H at the focus of a paraboloid, m = 2: a two-sided bound from Temple's inequality, and the terms that raise the lower bound

An electron moves at distance r from a nucleus of charge 1 fixed at the origin. A hard wall confines it to r − z ≤ 15. E is the lowest level with angular momentum 2 about the z axis. In atomic units
  H = −∇²/2 + V, with V = −1/r.
The task is to bound E from both sides, without a basis set. Proved bounds are rounded outwards at each step, starting from unrounded values. The window and the final percentages come from the printed energies, and a number after “at most” is rounded up.

The configurations are |z| ≤ r with r − z ≤ 15. The lowest state is unique and has no nodes beyond those that its symmetry forces, so it is χ times a function of r and z, where χ = (x + iy)². As ∇²χ = 0, ∇²(χf) = χΔf, where Δf = ∇²f + 2∇χ·∇f/χ. Then
  |∇r|² = 1, |∇z|² = 1, ∇r·∇z = z/r, Δr = 6/r, Δz = 0.

Let E₁ be the next level among states of this form, or the start of their continuum if there is none. On these states (H − E)(H − E₁) ≥ 0, as no level lies between. For a trial state with mean ⟨H⟩ < E₁ and variance σ² = ⟨H²⟩ − ⟨H⟩², that gives
  ⟨H⟩ − σ²/(E₁ − ⟨H⟩) ≤ E ≤ ⟨H⟩ (Temple's inequality).
E₁ may be replaced by a proved lower bound that is still above ⟨H⟩, but not by a variational estimate, which is too high. So first bound E₁ from below.

Leaving out the wall can only lower each level. What is left is K = −∇²/2 − 1/r. This is hydrogen-like, with levels −1/(2n²), and among all states with this angular momentum about the axis there is one with n = 3 below those with n = 4. This proves E₁ ≥ −0.03125.

So use E₁ ≥ −0.03125. Now take ψ = χwP exp(−S), where w = 15 − r + z vanishes on the wall. For any function g,
  H(χg exp(−S)) = χ(Wg + ∇S·∇g − Δg/2) exp(−S), with W = V + ΔS/2 − |∇S|²/2.
The variance is the mean square of Hψ/ψ − ⟨H⟩, the deviation of the local energy. Each round shows how much of it lies in a few regions, but chooses its term by scanning a fixed list of 18 terms for P and 1 for S. A constant in a denominator is tried at two values, and the better is used. Terms are ranked by the lower bound that they give. The best term, one of the next four, the one with the lowest ⟨H⟩ and a few drawn at random are shortlisted and optimized more thoroughly, and the best of them is kept. A large variational calculation, which is no part of the proof, is done first to set the regions and the constants, to measure gains and to judge when to stop.
The tables below are only computed. Those of the shortlists use unrounded values, and leave out near-ties with the best. For each state that is kept, P is optimized again after S is rounded, and ⟨H⟩ and σ² are enclosed by quadrature with rigorous error bounds.

Start with S = 0.245r and P = 1.
Then ⟨H⟩ ≈ −0.041367 and σ² ≤ 3.09×10⁻⁵. Temple's correction is at most 3.09×10⁻⁵/0.0101 ≤ 0.00306, which proves −0.04443 ≤ E ≤ −0.04136.

Round 1. Of four regions, which may overlap, those with the most variance are:
  region | probability | share of σ² | mean deviation there
  r < 5 | 6% | 18% | −0.0089
  z < −1.5 | 5% | 36% | −0.012
  z > 8.7 | 16% | 18% | 0.0058
With all the parameters optimized again for each shortlisted term:
  term | its coefficient | ⟨H⟩ | σ² | lower bound
  1/(30 + r + z) in P | −150 | −0.042094 | 4.62×10⁻⁶ | −0.04252
  z²/r in P | −0.0041 | −0.041430 | 3.01×10⁻⁵ | −0.04438
  1/(10 + r − z) in P | −1.7 | −0.041619 | 2.71×10⁻⁵ | −0.04423
  z in S | 0.035 | −0.042109 | 3.99×10⁻⁶ | −0.04248
  rz² in P | −0.000020 | −0.041453 | 2.99×10⁻⁵ | −0.04438
Keep z in S. Rounded, S = 0.257r + 0.035z and P = 1.
Then ⟨H⟩ ≈ −0.0421075 and σ² ≤ 4.01×10⁻⁶. Temple's correction is at most 4.01×10⁻⁶/0.0108 ≤ 3.72×10⁻⁴, which proves −0.042480 ≤ E ≤ −0.042107.

Round 2. Of four regions, which may overlap, those with the most variance are:
  region | probability | share of σ² | mean deviation there
  r < 5 | 8% | 20% | −0.0015
  r > 15 | 7% | 5% | −0.0002
  z < −1.5 | 8% | 38% | 0.0007
With all the parameters optimized again for each shortlisted term:
  term | its coefficient | ⟨H⟩ | σ² | lower bound
  z/(5 + r) in P | 0.19 | −0.0420988 | 2.67×10⁻⁶ | −0.042345
  z² in P | 0.00066 | −0.0421065 | 3.32×10⁻⁶ | −0.042412
  1/(10 + r − z) in P | 4.7 | −0.0421211 | 8.21×10⁻⁷ | −0.042197
  rz in P | −0.0010 | −0.0420704 | 3.03×10⁻⁶ | −0.042351
Keep 1/(10 + r − z) in P. Rounded, S = 0.244r + 0.046z and P = 1 + 5/(10 + r − z).
Then ⟨H⟩ ≈ −0.04212159 and σ² ≤ 8.39×10⁻⁷. Temple's correction is at most 8.39×10⁻⁷/0.0108 ≤ 7.77×10⁻⁵, which proves −0.0421993 ≤ E ≤ −0.0421215.

Round 3. Of four regions, which may overlap, those with the most variance are:
  region | probability | share of σ² | mean deviation there
  r < 5 | 8% | 24% | −0.0002
  r > 15 | 7% | 5% | 0.00008
  z < −1.5 | 8% | 36% | 0.0004
With all the parameters optimized again for each shortlisted term:
  term | its coefficient | ⟨H⟩ | σ² | lower bound
  1/(3 + r − z) in P | −0.98 | −0.04212261 | 3.14×10⁻⁷ | −0.0421515
  1/(50 + r²) in P | 4.5 | −0.04211947 | 7.55×10⁻⁷ | −0.0421889
  z⁴ in P | no gain (meaning under about 1% of what is left to gain)
  z in P | no gain
  1/(20 + r) in P | 7.8 | −0.04212003 | 7.98×10⁻⁷ | −0.0421935
Keep 1/(3 + r − z) in P. Rounded, S = 0.236r + 0.054z and P = 1 + 13.5/(10 + r − z) − 0.9/(3 + r − z).
Then ⟨H⟩ ≈ −0.04212263 and σ² ≤ 3.20×10⁻⁷. Temple's correction is at most 3.20×10⁻⁷/0.0108 ≤ 2.97×10⁻⁵, which proves −0.0421524 ≤ E ≤ −0.0421226.
In one more round, the best term closes less than a fifth of the gap from the last table's best bound to the large calculation's E, so stop here.

The window is 3.0×10⁻⁵ wide, at most 7.1×10⁻⁴ of the binding energy below the continuum for this symmetry at 0. The large variational calculation gives E ≈ −0.0421232 and E₁ ≤ −0.0197 (computed). So 98% of the window lies below E, and a better bound on E₁ could cut Temple's correction by at most 52%.